A one-dimensional complex A₃B₂ with contact forces

The real line holds three bosons A of mass 9 and charge −1 and two bosons B of mass 2 and charge 1. H = Σpᵢ²/2mᵢ + Σgᵢⱼδ(xᵢ − xⱼ) over ten pairs (ħ = 1), with the charges' products g(AA) = 1, g(AB) = −1 and g(BB) = 1. Is A₃B₂ stable, and where is the bottom E of its spectrum?

Decimal bounds are rounded outwards (lower ones down, upper ones up). Percentages come from the printed bounds.

A pair of reduced mass μ has the cusp exp(−κ|x|), with κ = −μg: κ(AA) = −1 × 9/2 = −9/2, κ(AB) = 1 × 18/11 = 18/11 and κ(BB) = −1 × 1 = −1. So AB is bound at −½ × 18/11 × 1 = −9/11.

Hall–Post: the internal kinetic energy is the sum of the pairs' relative ones with weights (mᵢ + mⱼ)/31, and each weight divides that pair's energy. Dropping the AA and BB repulsion leaves E ≥ −6 × (9/11)/(11/31) = −1674/121 ≥ −13.8348.

Barta: E is at least the least Hψ/ψ of any positive ψ. The product ψ of the ten cusps cancels every δ, and decays in each gap at the rate a = Σκ of the pairs spanning it. With vᵢ = −∂ᵢ ln ψ/mᵢ, the six orderings up to reflection have
ordering | a | v | Hψ/ψ = −Σ½mv²
AAABB | −63/11, −27/11, 108/11, 43/11 | 7/11, −4/11, −15/11, 65/22, 43/22 | −441/242 − 72/121 − 2025/242 − 4225/484 − 1849/484 = −5647/242
AABAB | −63/11, −27/11, −56/11, 43/11 | 7/11, −4/11, 29/22, −1, 43/22 | −441/242 − 72/121 − 841/484 − 9/2 − 1849/484 = −3019/242
AABBA | −63/11, −27/11, −56/11, −63/11 | 7/11, −4/11, 29/22, 7/22, −7/11 | −441/242 − 72/121 − 841/484 − 49/484 − 441/242 = −1471/242
ABAAB | −63/11, −56/11, −56/11, 43/11 | 7/11, −7/22, 0, −1, 43/22 | −441/242 − 49/484 − 9/2 − 1849/484 = −2479/242
ABABA | −63/11, −56/11, −56/11, −63/11 | 7/11, −7/22, 0, 7/22, −7/11 | −441/242 − 49/484 − 49/484 − 441/242 = −931/242
BAAAB | 43/11, −56/11, −56/11, 43/11 | −43/22, 1, 0, −1, 43/22 | −1849/484 − 9/2 − 9/2 − 1849/484 = −4027/242
The least value, in AAABB, proves E ≥ −5647/242 ≥ −23.3348. The rate between A and A₂B₂ is −63/11, so ψ is not normalizable and is no trial state.

The v need not be a gradient. Squaring ∂ᵢ + mᵢvᵢ proves E ≥ −max Σ½mv² whenever the separation speeds of two neighbours, before and after their exchange, add up to at least −2g: −2 for AA, 2 for AB and −2 for BB. The optimum rounds to this, with v reversed and negated in mirror images.
ordering | v | Σ½mv²
AAABB | 0, 0, −0.55, 1.73, 0.73 | 4.88705
AABAB | 0, −0.69, 0.52, 0.24, 1.5 | 4.92205
AABBA | 0, −0.75, 0.86, −0.14, 0.6 | 4.91045
ABAAB | −0.5, −0.23, 0.56, −0.3, 1.38 | 4.8985
ABABA | −0.71, −0.39, 0, 0.39, 0.71 | 4.8411
BAAAB | −1.42, 0.31, 0, −0.31, 1.42 | 4.8977
In ABAAB, for instance, AB has 0.27 + 1.73 = 2 with BAAAB, BA has 0.79 + 1.21 = 2 with AABAB, AA has 2 × (−0.86) = −1.72 and AB has 1.68 + 0.32 = 2 with ABABA. Hence E ≥ −4.92205.

For an upper bound, let the rate in a gap depend freely on the two groups that it separates: a = 1.6 for A–A₂B₂, 3 for B–A₃B, 4.1 for A₂–AB₂, 1.9 for AB–A₂B and 7.4 for B₂–A₃.
ordering | probability, rounded to sum to 1 | v | Σ½mv² | contacts Σga
AAABB | 0.0325 | −8/45, −5/18, −11/30, 2.2, 1.5 | 8.184 | 1.6 + 4.1 − 7.4 + 3 = 1.3
AABAB | 0.1268 | −8/45, −5/18, 1.1, −11/90, 1.5 | 4.017 | 1.6 − 4.1 − 1.9 − 3 = −7.4
AABBA | 0.2377 | −8/45, −5/18, 1.1, 0.15, 8/45 | 1.864 | 1.6 − 4.1 + 1.9 − 1.6 = −2.2
ABAAB | 0.2736 | −8/45, −0.15, 0, −11/90, 1.5 | 2.482 | −1.6 − 1.9 + 1.9 − 3 = −4.6
ABABA | 0.2565 | −8/45, −0.15, 0, 0.15, 8/45 | 0.3294 | −1.6 − 1.9 − 1.9 − 1.6 = −7
BAAAB | 0.0729 | −1.5, 11/90, 0, −11/90, 1.5 | 4.634 | −3 + 1.9 + 1.9 − 3 = −2.2
The unrounded entries give E ≤ −2.3126, and sums of 3, 8 and 24 such functions, with identical particles told apart and then symmetrized, give −2.6189, −2.8484 and −2.9205 (7.2 s).

Against E ≤ −2.9205, relative gaps are 374% for Hall–Post, 699% for Barta and 68% for the unrounded v, whose bound is −4.8988 (10 ms). Dropping the AA repulsion lowers that to −6.417. Dropping the BB repulsion lowers that to −6.049.

The same bound on the fragments gives thresholds of at least −3.0439 for A + A₂B₂, at least −2.9339 for B + A₃B, at least −2.7503 for AB + A₂B, at least −1.2174 for A₂ + AB₂ and 0 for B₂ + A₃. The upper bound is not below the value for A + A₂B₂, so stability is left open.